The transverse-field Ising model on a 10-site fragment of the triangular lattice, at Γ = 2

With Pauli matrices on 10 sites, H = C − Γ Σ Xᵢ and C = Σ J ZᵢZⱼ over 11 bonds:
J = 1 on 1–2, 1–3, 2–4, 3–5, 4–6, 5–6, 5–7, 6–8, 7–9, 8–10, 9–10
Bound the lowest energy E₀.

Bounds are rounded outwards (lower ones down, upper ones up), and the values g(b) are rounded down before they are summed. Errors come from the printed bounds.

C is least, −11, in 2 configurations, such as {1,4,5,8,9} down. So −11 − 10×2 = −31 ≤ E₀ ≤ −20, the energy with every X = 1. Give each site half of its bonds' energy, of size at most ½Σ|J|. Xᵢ anticommutes with that, so E₀ ≥ −8×√(2² + 1²) − 2×√(2² + 1.5²) ≥ −22.889.

No off-diagonal element is positive, so E₀ ≥ min Hψ/ψ over configurations, for any ψ > 0 (Barta). Take ψ = r^(C/2) with r = 0.789. If flipping site i raises C by 2bᵢ, then Hψ/ψ = Σ g(bᵢ) with g(b) = −b/2 − 2×0.789ᵇ, which is at least −2.483 at b = 3, −2.246 at 2, −2.078 at 1, −2 at 0, −2.035 at −1, −2.213 at −2, −2.572 at −3. The worst configuration at each value of C:
C | configurations | down spins of the worst | Hψ/ψ
−11 | 2 | {1,4,5,8,9} | 2g(3) + 8g(2) ≥ −22.934
−7 | 40 | {2,3,6,7} | 2g(3) + 5g(2) + 2g(0) + g(−2) ≥ −22.409
−5 | 50 | {1,4,8,9} | 6g(2) + g(1) + 2g(0) + g(−3) ≥ −22.126
−3 | 220 | {1,4,5} | g(3) + 4g(2) + g(1) + g(0) + 3g(−2) ≥ −22.184
−1 | 200 | {2,3,7} | 4g(2) + g(1) + 2g(0) + 2g(−2) + g(−3) ≥ −22.06
1 | 200 | {1,5} | g(3) + 2g(2) + 2g(0) + g(−1) + 4g(−2) ≥ −21.862
3 | 220 | {2,3} | 3g(2) + g(0) + g(−1) + 4g(−2) + g(−3) ≥ −22.197
5 | 50 | {5} | g(3) + 2g(0) + g(−1) + 6g(−2) ≥ −21.796
7 | 40 | {1} | g(2) + 2g(0) + 5g(−2) + 2g(−3) ≥ −22.455
11 | 2 | {} | 8g(−2) + 2g(−3) ≥ −22.848
So Barta's bound is E₀ ≥ −22.934.

The eigenvector certifies −21.42862 ≤ E₀ ≤ −21.42861. It has mean X ≈ 0.92, and weight ≈ 0.038 on the 2 minima of C. Optimized Barta and Rayleigh bounds, with sizes counted after symmetry, and errors from that upper end relative to the 1.42861 that it gains below −20:
  log ψ ∝ C (1 parameter): −22.905 (103%) and −21.386 (3.0%)
  a weight per bond (4 parameters): −22.840 (98.8%) and −21.387 (2.9%)
  + ZᵢZⱼ at distance 2 (8 parameters): −21.817 (27%) and −21.4241 (0.32%)
  + all ZᵢZⱼ (15 parameters): −21.538 (7.7%) and −21.42823 (0.027%)
  + any function of each bᵢ (16 parameters): −21.505 (5.3%) and −21.42840 (0.015%)
Minimizing ⟨H⟩ subject only to ⟨O†O⟩ ≥ 0 needs no enumeration. It gives −21.505 (5.3%; 48 moments) with O spanned by 1 and single Paulis, −21.505 (5.3%; 84 moments) with bond ZZ too and −21.4321 (0.24%; 428 moments, 0.2 s) with all bond strings.

The two simple lower bounds at other fields, each retuned:
Γ | anticommutation ≥ | r | Barta ≥ | E₀ ≤
0.25 | −11.29 | 0.39 | −11.34 | −11.14
1 | −14.92 | 0.653 | −14.97 | −13.47
3 | −32.01 | 0.8498 | −32.02 | −30.92
10 | −100.63 | 0.9513 | −100.64 | −100.27